Rydberg blockade on a 5×3 array, at detuning Δ = 1

15 atoms sit on a square grid of spacing 1:
  1  2  3
  4  5  6
  7  8  9
 10 11 12
 13 14 15
A radius of 1.2 blockades 22 pairs: 1–2, 1–4, 2–3, 2–5, 3–6, 4–5, 4–7, 5–6, 5–8, 6–9, 7–8, 7–10, 8–9, 8–11, 9–12, 10–11, 10–13, 11–12, 11–14, 12–15, 13–14, 14–15. No such pair may be doubly excited. In units of half the Rabi frequency, H = −Σ σˣᵢ − Δk on the allowed configurations, where k counts excited atoms and Δ = 1. Bound the lowest energy E₀.

Bounds, including those on Hψ/ψ, ⟨k⟩ and the cliques' levels, are rounded outwards (lower ones down, upper ones up). Widths come from the printed bounds.

Keeping the blockade only inside the cliques {1,4}, {2,3}, {5,6}, {7}, {8,9}, {10,13}, {11,14}, {12,15} enlarges the space, which can only lower the energy. Each clique is then a superatom whose drive grows as √size, with lowest level −(1 + √(1 + 4×2))/2 = −2 and −(1 + √(1 + 4×1))/2 > −1.619, so E₀ ≥ −7×2 − 1.619 = −15.619.

Off-diagonal elements are ≤ 0, so E₀ ≥ min Hψ/ψ for any ψ > 0 (Barta). The N(k) configurations with k excitations leave at most F(k) atoms free to be excited. Take ψ = 1.04ᵏ. Then Hψ/ψ (last column) is lowest for an excited set that leaves the most free:
k | N | such a set | its free atoms | F | −k/1.04 − k − 1.04F ≥
0 | 1 | {} | {1…15} | 15 | −15.6
1 | 15 | {1} | {3,5…15} | 12 | −14.45
2 | 83 | {1,3} | {5,7…15} | 10 | −14.33
3 | 215 | {1,3,5} | {7,9…15} | 8 | −14.21
4 | 276 | {1,3,5,7} | {9,11…15} | 6 | −14.09
5 | 174 | {1,3,5,7,9} | {11,13,14,15} | 4 | −13.97
6 | 53 | {1,3,5,7,9,11} | {13,15} | 2 | −13.85
7 | 9 | {1,3,5,7,9,11,13} | {15} | 1 | −14.78
8 | 1 | {1,3,5,7,9,11,13,15} | {} | 0 | −15.7
So this ψ gives E₀ ≥ −15.70. From above, ψ = 1.9ᵏ weights the rows by N×3.61ᵏ ≈ 1, 54.2, 1082, 10,115, 46,875, 106,681, 117,306, 71,911, 28,844. The unrounded weights give ⟨k⟩ ≥ 5.723, so E₀ ≤ −(1 + 2/1.9)⟨k⟩ ≤ −11.74.

Now let ψ be any function of k. Barta gives E₀ ≥ −14.1 if every ratio r(k) = ψ(k+1)/ψ(k) has F(k)r(k) ≤ 14.1 − k − k/r(k−1). Rounding each down:
  r(0) = 14.1/15 → 0.94
  r(1) = (14.1 − 1 − 1/0.94)/12 → 1.003
  r(2) = (14.1 − 2 − 2/1.003)/10 → 1.01
  r(3) = (14.1 − 3 − 3/1.01)/8 → 1.016
  r(4) = (14.1 − 4 − 4/1.016)/6 → 1.027
  r(5) = (14.1 − 5 − 5/1.027)/4 → 1.057
  r(6) = (14.1 − 6 − 6/1.057)/2 → 1.211
  r(7) = (14.1 − 7 − 7/1.211)/1 → 1.319
and finally 14.1 − 8 − 8/1.319 ≈ 0.035 ≥ 0. This is a tridiagonal eigenproblem with squared off-diagonals (k+1)F(k) = 15, 24, 30, 32, 30, 24, 14, 8. Rayleigh's upper bound replaces F(k) by its mean (k+1)N(k+1)/N(k), giving 15, 2²×83/15 ≈ 22.1, 3²×215/83 ≈ 23.3, 4²×276/215 ≈ 20.5, 5²×174/276 ≈ 15.8, 6²×53/174 ≈ 11.0, 7²×9/53 ≈ 8.32, 8²×1/9 ≈ 7.11.

Or each excited atom brings its own factor:
atoms | neighbours | factor | true occupation ≈
1, 3, 13, 15 | 1: {2,4} | 1.13 | 0.71
2, 14 | 2: {1,3,5} | 0.87 | 0.003
4, 6, 10, 12 | 4: {1,5,7} | 0.87 | 0.002
7, 9 | 7: {4,8,10} | 1.13 | 0.71
5, 11 | 5: {2,4,6,8} | 1.13 | 0.70
8 | 8: {5,7,9,11} | 0.87 | 0.001
Of the 827 configurations, none is worse than the first of these three:
  none excited, all free: −8×1.13 − 7×0.87 ≥ −15.130
  {1,3,5,7,9,11,13,15} excited, none free: −8 − 8/1.13 ≥ −15.080
  {2,4,6,8,10,12,14} excited, none free: −7 − 7/0.87 ≥ −15.046
So E₀ ≥ −15.130, against −15.70 with one factor.

Barta's and Rayleigh's bounds, each optimized separately, with parameters counted after symmetry and widths relative to the 4.985 that driving provably gains below −8:
  ψ(k), from the two tridiagonal eigenvalues (8 parameters): [−14.0973, −11.9264], 44%
  a factor per excited atom (6 parameters): [−15.0880, −12.9818], 42%
  × a function of k (13 parameters): [−13.8206, −12.9827], 17%
  × a factor per free atom (19 parameters, 0.1 s): [−13.0651, −12.9848], 1.6%
  × pair factors at distance 2 in the blockade graph (29 parameters, 0.2 s): [−13.0154, −12.9848], 0.61%
  eigenvector (all 827 configurations): [−12.9851, −12.9850]

Elsewhere ψ(k) gives [−3.26, −3.13] at Δ = −4, [−9.92, −8.27] at Δ = 0, [−19.72, −18.52] at Δ = 2 and [−160.40, −160.35] at Δ = 20. For large Δ the ends approach −8Δ − 8/Δ and −8Δ − 7.11/Δ.